Cutting a C₂₂H₁₄ hydrocarbon with four hexagons and one heptagon into fragments: lower bounds in the Hubbard model

The molecule is C₂₂H₁₄, with the SMILES C1=Cc2cc3ccccc3c3cccc(c23)-c2ccccc21. Its 22 carbons, numbered in that order, have one π orbital each, and the 26 bonds are 1–2–…–16, 17–18–19–20–21–22, 1–22, 3–16, 5–10, 11–16, 15–17 and 17–22. The Hamiltonian is H = −t Σ hᵢⱼ + U Σ nᵢ↑nᵢ↓, where hᵢⱼ = Σσ (c†ᵢσ cⱼσ + h.c.) hops along a bond. Here t = 1 and U = 6, so energies are in units of t.

We bound E₀, the lowest energy of this finite lattice model with 22 π electrons, using interacting pieces of at most seven atoms.

Bounds are rounded outwards (lower ones down, upper ones up). Gaps and percentages come from the printed numbers.

From above, the best determinant found, which breaks spin symmetry with |n↑ − n↓| up to 0.89, gives −8.070 and a matrix-product state of bond dimension 300 gives E₀ ≤ −10.515, with a hopping energy of −19.5. For a lower bound, put xᵢ = nᵢ − 1 and qᵢ = xᵢ²/2. Since Σxᵢ = 0, the on-site terms equal 6Σqᵢ, and any multiple μΣxᵢ can be subtracted. If H is cut into pieces, E₀ is at least the sum of their lowest eigenvalues, each taken over all electron numbers N and spins S (Anderson's bound).

Start with the hexagons and heptagons. Each term is shared equally among those of the five pieces that contain it. Here μ = 0. Like pieces share a row.

piece | how many | N, S | energy ≥
−(h₁₂ + h₁,₂₂ + h₂₃ + h₁₅,₁₇) − (1/2)(h₃,₁₆ + h₁₅,₁₆ + h₁₇,₂₂) + 6(q₁ + q₂) + 3(q₃ + q₁₅ + q₁₇ + q₂₂) + 2q₁₆ | 1 | 7, 1/2 | −3.056
−(h₃₄ + h₄₅ + h₁₀,₁₁) − (1/2)(h₃,₁₆ + h₅,₁₀ + h₁₁,₁₆) + 3(q₃ + q₅ + q₁₀ + q₁₁) + 6q₄ + 2q₁₆ | 1 | 6, 0 | −2.706
−(h₅₆ + h₆₇ + h₇₈ + h₈₉ + h₉,₁₀) − (1/2)h₅,₁₀ + 3(q₅ + q₁₀) + 6(q₆ + q₇ + q₈ + q₉) | 2 | 6, 0 | −2.727
−(h₁₁,₁₂ + h₁₂,₁₃ + h₁₃,₁₄ + h₁₄,₁₅) − (1/2)(h₁₁,₁₆ + h₁₅,₁₆) + 3(q₁₁ + q₁₅) + 6(q₁₂ + q₁₃ + q₁₄) + 2q₁₆ | 1 | 6, 0 | −2.533

So E₀ ≥ −3.056 − 2.706 − 2×2.727 − 2.533 = −13.749. The pieces' ground states disagree: ⟨h₃,₁₆⟩ is 0.59 in {1, 2, 3, 15, 16, 17, 22} but 1.05 in {3, 4, 5, 10, 11, 16} (the trial state has 0.61), and ⟨q₁₆⟩ is 0.047 in {1, 2, 3, 15, 16, 17, 22} but 0.081 in {3, 4, 5, 10, 11, 16} (the trial state has 0.081). Moving a little of a term to the piece where it contributes the higher energy raises the sum.

The next table tunes the shares, then adds a free-electron piece that spans the whole graph (its minimum is −Σ|one-electron levels|), and then lets overlapping pieces trade terms Sᵢ·Sⱼ, xᵢxⱼ and longer hops that cancel in the sum. Each entry has its own tuned μ.

pieces | how many | atoms in each | equal | tuned | free piece | trades | gap/hopping energy | seconds
bonds | 26 | 2 | −28.74 | −28.59 | −23.40 | −23.40 | 66% | 3.5
stars (an atom and its neighbours) | 22 | 3–4 | −16.43 | −13.52 | −13.52 | −13.41 | 15% | 5.3
connected triples | 38 | 3 | −18.23 | −15.94 | −15.94 | −15.90 | 28% | 13
hexagons and heptagons | 5 | 6–7 | −13.75 | −13.58 | −13.58 | −13.54 | 16% | 42
connected sets of four | 65 | 4 | −17.87 | −13.03 | −13.03 | −12.64 | 11% | 170
bonds with all their neighbours | 26 | 4–6 | −15.75 | −12.48 | −12.48 | −12.10 | 8.1% | 82

For the bonds with all their neighbours, the three steps remove 62%, 0% and 7% of the equal shares' gap. The stars end above the hexagons and heptagons, although the latter have up to seven atoms.

Here is a whole certificate on the hexagons and heptagons, with the shares from the column “tuned” rounded. Here μ = 0. A piece's slack is its mean in the trial state less its bound.

piece | copies | N, S | energy ≥ | slack
−(h₁₂ + h₁,₂₂ + h₂₃ + h₁₅,₁₇) − 0.7(h₃,₁₆ + h₁₇,₂₂) − 0.8h₁₅,₁₆ + 6(q₁ + q₂) + 3.4q₃ + 4.1q₁₅ + 2.6q₁₆ + 3.8q₁₇ + 3.2q₂₂ | 1 | 7, 1/2 | −3.177 | 1.132
−(h₃₄ + h₄₅ + h₁₀,₁₁) − 0.3h₃,₁₆ − 0.5h₅,₁₀ − 0.7h₁₁,₁₆ + 2.6q₃ + 6q₄ + 2.8q₅ + 3.6q₁₀ + 4.1q₁₁ + 2.4q₁₆ | 1 | 6, 0 | −2.528 | 0.889
−(h₅₆ + h₆₇ + h₇₈ + h₈₉ + h₉,₁₀) − 0.5h₅,₁₀ + 3.2q₅ + 6(q₆ + q₇ + q₈ + q₉) + 2.4q₁₀ | 1 | 6, 0 | −2.762 | 0.369
−(h₁₁,₁₂ + h₁₂,₁₃ + h₁₃,₁₄ + h₁₄,₁₅) − 0.3h₁₁,₁₆ − 0.2h₁₅,₁₆ + 1.9(q₁₁ + q₁₅) + 6(q₁₂ + q₁₃ + q₁₄) + q₁₆ | 1 | 6, 0 | −2.405 | 0.337
−(h₁₇,₁₈ + h₁₈,₁₉ + h₁₉,₂₀ + h₂₀,₂₁ + h₂₁,₂₂) − 0.3h₁₇,₂₂ + 2.2q₁₇ + 6(q₁₈ + q₁₉ + q₂₀ + q₂₁) + 2.8q₂₂ | 1 | 6, 0 | −2.713 | 0.343

So E₀ ≥ −3.177 − 2.528 − 2.762 − 2.405 − 2.713 = −13.585. The slacks add up to 3.070, which is this certificate's gap, and 37% of that lies in the piece on {1, 2, 3, 15, 16, 17, 22}. The best entry in the table of all the cuts gives −12.10 ≤ E₀ ≤ −10.515.